Pairing of 12 active spin-½ fermions in an evenly spaced ladder of 6-fold levels: quasi-spin bounds

The model keeps four levels at ε = 0, 1, 2, 3 (in model units), with room for Ω = 3, 3, 3, 3 time-reversed pairs. All 12 spin-½ fermions are paired (seniority 0). With p_j pairs in level j, and S₊ = Σ S_j₊ creating a pair in any state,
H = 2 p₂ + 4 p₃ + 6 p₄ − G S₊S₋, G = 1.5.
Bound the lowest energy E in this sector.

Bounds are rounded outwards (lower ones down, upper ones up), and the terms that go into them to the safe side. Gaps come from the printed numbers, unless stated otherwise.

The levels are quasi-spins 3/2, 3/2, 3/2, 3/2, with S_j₊S_j₋ = p_j(Ω_j − p_j + 1). The Fermi sea p = (3, 3, 0, 0) gives E ≤ 6 − 1.5·(3·1 + 3·1) = −3. The total quasi-spin is ≤ 6, so its Casimir gives S₊S₋ ≤ 6·7 = 42 and E ≥ 6 − 1.5·42 = −57. The state φ that attains 42 fills each level to 1/2, and has energy (1/2)·36 − 63 ≤ −45.0.

Pair vibrations (RPA). Close the lowest two levels, with six pairs and energy 6. Let b = S_j₋/√Ω_j above and S_j₊/√Ω_j below. Then b†b is at most the number of excitations and [b, b†] ≤ 1, so Bogoliubov's sum of squares for true bosons, if stable, still bounds H from below. Give the bosons the coupling 0.12, and bound the other 1.38 of G by the Casimir. The modes solve
3/z + 3/(z − 2) + 3/(4 − z) + 3/(6 − z) = 1/0.12.
At z = 2.78 the left side is at most 1.08 + 3.85 + 2.46 + 0.94 < 1/0.12, so this chemical potential is stable, and the roots below that are ≤ 0.35 and 2.78. Their shifts from the closed levels give the zero-point energy, so E ≥ 6 − (0.35 − 0) − (2.78 − 2) − 1.38·42 ≥ −53.1.

Schur complement. The state φ draws 6 of 12 places without replacement, so its energy variance is (6·6/11)·[168/12 − (36/12)²] ≤ 16.37. Orthogonal to φ the quasi-spin is ≤ 5, so S₊S₋ ≤ 5·6 and H ≥ 6 − 1.5·30 = −39. The lower root of (−45 − E)(−39 − E) = 16.37 gives E ≥ −47.04.

Barta. No off-diagonal element of H is positive, so E is at least the least local energy Hψ/ψ of any ψ > 0. With the amplitude Π x_j^p_j on each placement of the 6 pairs, Hψ/ψ = Σ 2ε_j p_j − G[6 + (Σ p_j/x_j)(Σ (Ω_j − p_j) x_j)]. For x = 1, 0.905, 0.803, 0.726, the five lowest of the 44 fillings p and the highest are
(0, 0, 3, 3): 30 − 1.5·(6 + 7.869·5.715) ≥ −46.46
(3, 3, 0, 0): 6 − 1.5·(6 + 6.31492·4.587) ≥ −46.45
(3, 0, 3, 0): 12 − 1.5·(6 + 6.736·4.893) ≥ −46.44
(3, 2, 1, 0): 8 − 1.5·(6 + 6.456·4.689) ≥ −46.41
(3, 1, 2, 0): 10 − 1.5·(6 + 6.5957·4.791) ≥ −46.40
(0, 3, 0, 3): 24 − 1.5·(6 + 7.448·5.409) ≥ −45.43
So E ≥ −46.46.

Two-level pieces. Write H as a sum of three pieces, each with one step of the spectrum and a share of G, so that E is at least the sum of their minima. With q pairs above level k, a piece is tridiagonal in q, for two quasi-spins that Perron–Frobenius makes maximal.
k | piece | quasi-spins | q | lowest ≥
1 | 2 q − 0.465 S₊S₋ | 3/2, 9/2 | 3 to 6 | −10.966
2 | 2 q − 0.57 S₊S₋ | 3, 3 | 0 to 6 | −18.419
3 | 2 q − 0.465 S₊S₋ | 9/2, 3/2 | 0 to 3 | −16.966
Piece 1 has diagonal (−5.16, −5.02, −3.02, 0.84) and off-diagonal −0.465·(√72, 10, √72). Shifted by 10.966, its pivots are 5.81, 3.26, 1.32, 0.036 > 0.
Piece 2 has diagonal (−3.42, −7.12, −8.54, −7.68, −4.54, 0.88, 8.58) and off-diagonal −0.57·(6, 10, 12, 12, 10, 6). Shifted by 18.419, its pivots are 15.0, 10.5, 6.79, 3.85, 1.72, 0.450, 1.0 > 0.
Piece 3 has diagonal (−11.16, −11.02, −9.02, −5.16) and off-diagonal −0.465·(√72, 10, √72). Shifted by 16.966, its pivots are 5.81, 3.26, 1.32, 0.036 > 0.
Summing all three, E ≥ −46.351.

The projected BCS state (S₁₊ + 0.9 S₂₊ + 0.8 S₃₊ + 0.72 S₄₊)⁶|0⟩/6! has a squared norm of about 142, the t⁶ coefficient of (1 + t)³ (1 + 0.81 t)³ (1 + 0.64 t)³ (1 + 0.5184 t)³. It has ⟨p⟩ ≈ 1.77, 1.60, 1.40, 1.23 and, from unrounded values, Σ 2ε_j⟨p_j⟩ ≤ 16.2108 and ⟨S₊S₋⟩ ≥ 41.41085, so E ≤ 16.2108 − 1.5·41.41085 ≤ −45.905. Barta's least and greatest local energies Hψ/ψ for a converged ψ > 0 (44 components, 10 ms) give −45.907 ≤ E ≤ −45.906, with ⟨p⟩ ≈ 1.77, 1.59, 1.41, 1.23. That upper bound is a gain of 42.906 on the sea, of which this projected state misses 0.0023%.

The column G = 1.5 gives the gap from each lower bound above to −45.906, as a share of that gain. The other two use their own gains, and retuned, unrounded bounds.
method | G = 0.375 | G = 1.5 | G = 6 | time
Casimir | 172% | 26% | 5.8% | <1 ms
bosons | 92% | 17% | 3.8% | 70 ms
Schur | 117% | 2.6% | 0.022% | <1 ms
Barta | 26% | 1.3% | 0.071% | 20 ms
two-level pieces | 27% | 1.0% | 0.055% | 20 ms